A strict-correlation bound on the ground state of three electrons hopping on 8 sites of a simple cubic lattice

A finite lattice model has three spin-polarized electrons, at most one per site. The sites are A (0,1,0), B (1,2,0), C (2,0,1), D (0,1,1), E (1,1,1), F (2,1,1), G (0,2,1), H (1,2,1). The Coulomb pair energy 60/r is rounded to w = 60, 42, 35, 30, 27, 24, 21 at squared distances r² = 1, 2, 3, 4, 5, 6, 8. A trap 18r² around E gives the rounded site energies v = A 36, B 36, C 36, D 18, E 0, F 18, G 36, H 18. With n_i counting the particles on site i, the Hamiltonian is Ĥ = T + Σ v_i n_i + W, where W is the total repulsion and T hops with amplitude −t = −15 along the bonds AD, BH, CF, DE, DG, EF, EH, GH. E₀ is its lowest eigenvalue.

Bounds are rounded outwards (lower ones down, upper ones up). Gaps come from the printed numbers.

The pair energies are
   B  C  D  E  F  G  H
A 42 24 60 42 27 42 35
B    24 35 42 35 42 60
C       27 42 60 21 27
D          60 30 60 42
E             60 42 60
F                27 42
G                   60

Upper bounds. Without hopping, a best configuration (list of occupied sites) is CDH, with repulsion 27 + 27 + 42 = 96 and site energy 72, so E₀ ≤ 168. A trial vector from diagonalizing 56 states gives E₀ ≤ 112.76, with ⟨n⟩ = A 0.27, B 0.25, C 0.41, D 0.62, E 0.20, F 0.53, G 0.12, H 0.60. Gaps are relative to the 55.24 that hopping gains.

Lower bounds. For any potential u, Ĥ = (T + Σ (v_i + u_i) n_i) + (W − Σ u_i n_i). The first part describes free fermions, and is at least the sum of its lowest filled levels, which are rounded down here. The second is classical, and is at least its minimum over the 56 configurations.
1. Take u = 0. The filled levels sum to −22.06 + 5.36 + 9.50 = −7.20. The classical minimum is 86, at ACH (tied with BCD). So E₀ ≥ 78.80 (gap 61%).
2. Take u = −v, which leaves bare hopping. The filled levels sum to −35.38 − 18.00 − 15.00 = −68.38. The classical minimum is 96 + 72 = 168, at CDH (tied with DFH). So E₀ ≥ 99.62 (gap 24%).
3. Take the mean field of the trial occupations, Σ_{j≠i} w_ij ⟨n_j⟩, rounded and shifted: u = (18, 23, 0, 8, 61, 12, 38, 15). The filled levels sum to 6.45 + 16.95 + 23.54 = 46.94. The classical minimum is 126 − 122 = 4, at BEG. So E₀ ≥ 50.94 (gap 112%).
4. Maximize over u, which is Kohn–Sham theory with the strictly correlated functional, and round: u = (18, 17, 0, 28, 51, 18, 17, 31). The filled levels sum to 11.99 + 22.10 + 35.21 = 69.30. The classical minimum is 86 − 49 = 37, at ACH (tied with AEH, AFH, BDF, CDH, CEG and DFH). So E₀ ≥ 106.30 (gap 12%).

Before u is rounded, mixtures of the free ground states and of the classical minima share one density, A 0.23, B 0.26, C 0.42, D 0.58, E 0.24, F 0.53, G 0.19, H 0.55 (uncertified). The determinant of the filled levels is itself a trial state, with energy at most 114.4. The gap of 6.46 has two sources: the trial vector lies 1.29 above step 4's sum of levels and 5.17 above its classical minimum. Eight of the vector's likeliest configurations are
configuration | repulsion W | Σu | W − Σu above its minimum | probability
DFH | 30 + 42 + 42 = 114 | 77 | 0 | 0.201
CDH | 27 + 27 + 42 = 96 | 59 | 0 | 0.154
BDF | 35 + 35 + 30 = 100 | 63 | 0 | 0.086
AFH | 27 + 35 + 42 = 104 | 67 | 0 | 0.082
ACH | 24 + 35 + 27 = 86 | 49 | 0 | 0.059
BCD | 24 + 35 + 27 = 86 | 45 | 4 | 0.058
CDE | 27 + 42 + 60 = 129 | 79 | 13 | 0.024
DEF | 60 + 30 + 60 = 150 | 97 | 16 | 0.023

Changing the hopping, with u optimized anew and each gap relative to that hopping's gain:
t | E₀ ≥, with u = 0 | E₀ ≥, best u | E₀ ≤ | gap
1 | 121.6 | 165.82 | 166.51 | 46%
3 | 119.1 | 158.48 | 161.26 | 41%
10 | 98.3 | 128.55 | 134.26 | 17%
15 | 78.8 | 106.30 | 112.76 | 12%
30 | 14.3 | 38.75 | 46.07 | 6.0%
100 | −301.5 | −279.40 | −271.39 | 1.8%